Sharing out the kinetic energy in He₂H₈¹¹⁺ as a staggered square dumbbell

Nucleus 1 (charge 2) is at (0,0,0.48); nucleus 2 (charge 2) is at (0,0,−0.48); nuclei 3–6 (charge 1) are at height z = 0.96, 0.56 from the z axis, at azimuths 0°, 90°, 180° and 270°; nuclei 7–10 (charge 1) are at height z = −0.96, 0.56 from the z axis, at azimuths 45°, 135°, 225° and 315°. They are held fixed. An electron in ℝ³, at distances r₁, …, r₁₀ from them, has H = −½Δ − 2/r₁ − 2/r₂ − 1/r₃ − … − 1/r₁₀ in atomic units. How well do fragments of fewer than 10 nuclei bound its ground energy E from below?

Bounds are rounded outwards (lower ones down, upper ones up). Gaps, and the percentages of them closed, come from the printed bounds.

The point group D₄d makes the sites within {1,2} and {3–10} equivalent. The distances are
site | to 1,2 | to 3–10
1 | 0.96 | 0.738 (×4), 1.55 (×4)
3 | 0.738, 1.55 | 0.792 (×2), 1.12, 1.97 (×2), 2.18 (×2)

If H is an average of Hamiltonians with charges on fewer sites, E is at least the average of their ground energies, since H's ground state is a trial state for each of these fragments. If each fragment's weight is shared among its images under D₄d, it's enough to match the total charges 4 on {1,2} and 8 on {3–10}. Single atoms do best with charge 12 each and the weights 1/3 and 2/3, which gives E ≥ −72. For more sites, a search with linear programs picks weights, and charges in steps of 0.5. Beyond pairs it skips some sets of sites, favouring the most spread out. Pairs are certified in spheroidal coordinates, larger fragments by Birman–Schwinger.

With nearest-neighbour pairs:
−½Δ − 4/r₁ − 8/r₃ (sites 0.738 apart) ≥ −37.47, weight 1
Its images average to H, so E ≥ −37.47.

With all pairs:
−½Δ − 6/r₁ − 6/r₇ (sites 1.55 apart) ≥ −21.92, weight 2/3
−½Δ − 6/r₃ − 6/r₈ (sites 2.18 apart) ≥ −20.76, weight 1/3
The charges add up: (2/3)(6) = 4 on {1,2}; (2/3)(6) + (1/3)(12) = 8 on {3–10}. So E ≥ −(2/3)(21.92) − (1/3)(20.76) ≥ −21.54.

With triples:
−½Δ − 4/r₁ − 4/r₇ − 4/r₉ (sites 1.55, 1.55, 1.12 apart) ≥ −14.85, weight 1
Its images average to H, so E ≥ −14.85.

With quadruples:
−½Δ − 3/r₁ − 3/r₂ − 3/r₃ − 3/r₈ (sites 0.96, 0.738, 1.55, 1.55, 0.738, 2.18 apart) ≥ −14.45, weight 1/3
−½Δ − 3/r₁ − 2.5/r₃ − 3/r₇ − 3.5/r₉ (sites 0.738, 1.55, 1.55, 1.97, 2.18, 1.12 apart) ≥ −12.59, weight 2/3
The charges add up: (1/3)(6) + (2/3)(3) = 4 on {1,2}; (1/3)(6) + (2/3)(9) = 8 on {3–10}. So E ≥ −(1/3)(14.45) − (2/3)(12.59) ≥ −13.21.

All 10 nuclei together, with 17 Sturmian shells each, give −12.1054 ≤ E ≤ −12.0972 in 3.6 s. Gaps are measured from −12.0972.
fragments | site sets tried | lower | gap/(−E) | previous gap closed | added time
atoms | 2 | −72 | 495% | – | –
nearest-neighbour pairs | 1 | −37.47 | 210% | 58% | 0.5 s
all pairs | 7 | −21.54 | 78% | 63% | 0.7 s
triples | 7 | −14.85 | 23% | 71% | 10 s
quadruples | 10 | −13.21 | 9.2% | 60% | 16 s

By weight, the chosen pairs are 1.76 apart, against 1.41 over all 45 pairs. Searching again without one pair and its equivalents takes −21.54 to −22.10 for {1,7} and −21.64 for {3,8}. The pair bound lets each fragment choose its own state, with these uncertified moments:
state | ⟨−½Δ⟩ | ⟨1/r⟩ at 1,2 | ⟨1/r⟩ at 3–10
{1,7}, charges 6, 6 | 17.8 | 3.31 | 3.31
{3,8}, charges 6, 6 | 18.0 | – | 3.23
all 10 | 3.0 | 1.81 | 0.977
On average they pay 17.9 of kinetic energy for 39.4 of attraction, where the real state pays 3.0 for 15.1.

The nuclei repel by at least 57.62, so the −37.47 from nearest-neighbour pairs, unlike the atoms' bound, puts this geometry above −2, the energy of He⁺ and 9 distant bare nuclei.